Lowest level of a hexomino with free and hard walls

· A · ·
· B · ·
C D E F

In the union of these 6 unit squares, a particle has the energy ∫|∇ψ|² + ∮αψ², so that ∂ψ/∂n + αψ = 0 on the boundary. Here α = ∞ (hard, ψ = 0) along the top of A and the top of EF; and α = 0 (free, or Neumann) on every other wall. Bound the lowest eigenvalue λ, in the continuum. How does λ respond to a change of one wall?

Bounds are rounded outwards (lower ones down, upper ones up). Gaps come from the printed bounds.

Along a straight run of squares, the energy per unit probability is at least the lowest level of an interval with the same length and end coefficients.

direction | runs | length | α at the ends | level ≥
along x | A, B | 1 | 0, 0 | 0
along x | CDEF | 4 | 0, 0 | 0
along y | ABD | 3 | 0, ∞ | 0.274
along y | C | 1 | 0, 0 | 0
along y | E, F | 1 | 0, ∞ | 2.467

No square's two runs are cheaper than C's, so slicing gives only λ ≥ 0.

From above, try a piecewise bilinear ψ with these corner values:

 ·  0  0  ·  ·
 ·  3  4  ·  ·
16 10  0  0  0
16 12  5  1  0

Summed over A to F, ∫|∇ψ|² = (76 + 256 + 160 + 516 + 94 + 4)/6 = 553/3 and ∫ψ² = (148 + 748 + 6640 + 1896 + 124 + 4)/36 = 2390/9. So λ ≤ 1659/2390 ≤ 0.6942.

Hersch's method gives each shared edge its own number p, and adds p∫ψ² over that edge to the energy on one side and −p∫ψ² on the other, which changes nothing in total. Each square then separates into intervals with these Robin coefficients at their ends (α at walls), and λ is at least the lowest square's level. The table gives each interval's two coefficients and its ground state, with rounded constants and coordinates measured within the square, and adds up the exact levels, each rounded down.

square | x ends: ground state | y ends: ground state | level ≥
A | (0, 0): 1 | (−0.86, ∞): sin(0.639(1−y)) | 0.408
B | (0, 0): 1 | (−0.2, 0.86): cos(0.631y + 0.31) | 0.398
C | (0, 0.47): cos(0.636x) | (0, 0): 1 | 0.404
D | (−0.47, 1.42): sin(0.462(1−x) + 0.31) | (0, 0.2): cos(0.433y) | 0.213 + 0.187 = 0.400
E | (−1.42, 1.28): cosh(1.43(1−x) + 1.5) | (0, ∞): cos(πy/2) | −2.043 + 2.467 = 0.424
F | (−1.28, 0): cosh(1.43(1−x)) | (0, ∞): cos(πy/2) | −2.057 + 2.467 = 0.410

Hence λ ≥ 0.398, set by B. Subdividing tightens this. Each row below uses the optimal p on its grid for the lower bound, and Rayleigh–Ritz with piecewise biquadratic functions for the upper one. Graded parts grow as 1:3:5:… from both ends.

parts per side | numbers p | functions | lower | upper | gap/upper | time
1 | 5 | 31 | 0.403 | 0.569 | 29% | 8 ms
2 equal | 34 | 111 | 0.436 | 0.543 | 20% | 10 ms
4 graded | 164 | 415 | 0.472 | 0.521 | 9.4% | 30 ms
8 graded | 712 | 1599 | 0.491 | 0.513 | 4.3% | 80 ms
16 graded | 2960 | 6271 | 0.5004 | 0.5090 | 1.7% | 0.3 s

With a single wall changed, the same two methods give these enclosures of λ, for seven of the eight walls.

wall | α | lower | upper
top of EF | ∞ → 0 | 0.08949 | 0.08955
top of A | ∞ → 0 | 0.255 | 0.269
right of F | 0 → ∞ | 0.498 | 0.512
left of C | 0 → ∞ | 1.207 | 1.241
bottom of CDEF | 0 → ∞ | 1.576 | 1.604
top of C | 0 → ∞ | 1.502 | 1.570
right of AB | 0 → ∞ | 0.6354 | 0.6370